Certified correlations of a spin-½ Heisenberg strip with four sites, one pentagon and one pendant spin per cell

Each cell n ∈ ℤ has spins aₙ, bₙ, cₙ and dₙ of length ½ (ħ = 1), and

H = Σₙ [aₙ·bₙ + aₙ·cₙ + cₙ·aₙ₊₁ + bₙ·bₙ₊₁ + cₙ·dₙ].

Bound the mean of O = bₙ·cₙ, averaged over n, in every ground state, and then other correlations.

Bounds, including those on probabilities, are rounded outwards (lower ones down, upper ones up). Widths and probabilities come from the printed bounds.

The spectrum of O runs from −0.75 to 0.25. A matrix-product state of bond dimension χ = 48 has energy at most U = −1.7655 per cell. A ground state of H is a trial state for H + tΣₙO, so if that operator's energy is at least L(t), then t⟨O⟩ ≥ L(t) − U.

For t = 2, that operator is the sum of the translates of

K = a₁·b₁ + a₁·c₁ + c₁·a₂ + b₁·b₂ + c₁·d₁ + 2 b₁·c₁.

The sectors of K begin at −2.25 for total spin 0, −2.310 for 1, −1.675 for 2 and 1.75 for 3. So ⟨O⟩ ≥ (−2.310 + 1.7655)/2 ≥ −0.273.

Averaged over translations, any state's density matrix on the consecutive sites d₁, a₂, b₂, c₂, d₂, a₃, b₃, c₃, d₃, a₄, b₄ (written d₁…b₄) has equal marginals on its first and last seven spins. Minimizing the energy over all such matrices, at round values of t picked with hindsight from the optimization below, gives:

t | L(t) | ⟨O⟩
−1 | −1.927 | ≤ 0.162
−0.5 | −1.848 | ≤ 0.165
−0.2 | −1.8242 | ≤ 0.294
0.5 | −1.814 | ≥ −0.097
1 | −1.858 | ≥ −0.093
2 | −2.123 | ≥ −0.179

With t optimized for each side, and shown rounded, the interval closes as follows. Each row rests on separate certificates, which are not printed. Widths are fractions of the operator's spectral range.

best cluster tried of each length, by L(0) | L(0) | best t (lower, upper) | ⟨O⟩ | width | time
a₁…b₂ | −2.036 | 1.82, −3.1 | −0.269 to 0.229 | 50% | 0.04 s
d₁…b₃ | −2.019 | 1.86, −2.73 | −0.257 to 0.221 | 48% | 0.05 s
d₁…c₃ | −2.016 | 1.847, −2.33 | −0.246 to 0.210 | 46% | 0.1 s
b₁…b₃ | −1.835 | 0.854, −1.08 | −0.109 to 0.174 | 28% | 0.1 s
b₁…c₃ | −1.823 | 0.769, −0.924 | −0.097 to 0.166 | 26% | 0.4 s
d₁…b₄ | −1.815 | 0.74, −0.69 | −0.086 to 0.154 | 24% | 1 s

Without any U, d₁…b₄ allows −0.75 to 0.25; with U = −1.082 (χ = 1), −0.505 to 0.25; with U = −1.614 (χ = 2), −0.228 to 0.244; with U = −1.73 (χ = 4), −0.128 to 0.197; with U = −1.7579 (χ = 8), −0.096 to 0.165.

The same method bounds other means. The last two columns, from the density matrix that gives L(0) and from the trial state, are uncertified.

operator | spectral range | proved on d₁…b₄ | width | at L(0) | trial state
aₙ·bₙ | 1 | −0.620 to −0.079 | 54% | −0.273 | −0.456
aₙ·cₙ | 1 | −0.487 to −0.063 | 42% | −0.289 | −0.218
bₙ·bₙ₊₁ | 1 | −0.491 to −0.145 | 35% | −0.408 | −0.260
cₙ·dₙ | 1 | −0.696 to −0.354 | 34% | −0.540 | −0.613
bₙ·cₙ | 1 | −0.086 to 0.154 | 24% | 0.037 | 0.077
dₙ·aₙ₊₁ | 1 | 0.028 to 0.248 | 22% | 0.202 | 0.152
bₙ·dₙ | 1 | −0.240 to 0.104 | 34% | −0.041 | −0.098
bₙ·aₙ₊₁ | 1 | −0.059 to 0.181 | 24% | 0.073 | 0.097
dₙ·cₙ₊₁ | 1 | −0.293 to 0.042 | 34% | −0.128 | −0.060

These averages over n have consequences. The spins cₙ and dₙ are entangled for at least some n, as −0.354 < −0.25, the limit for separable states, and form a singlet with mean probability 60.4 to 94.6%. The signs of ⟨bₙ·cₙ⟩, ⟨bₙ·dₙ⟩, ⟨bₙ·aₙ₊₁⟩ and ⟨dₙ·cₙ₊₁⟩ stay open.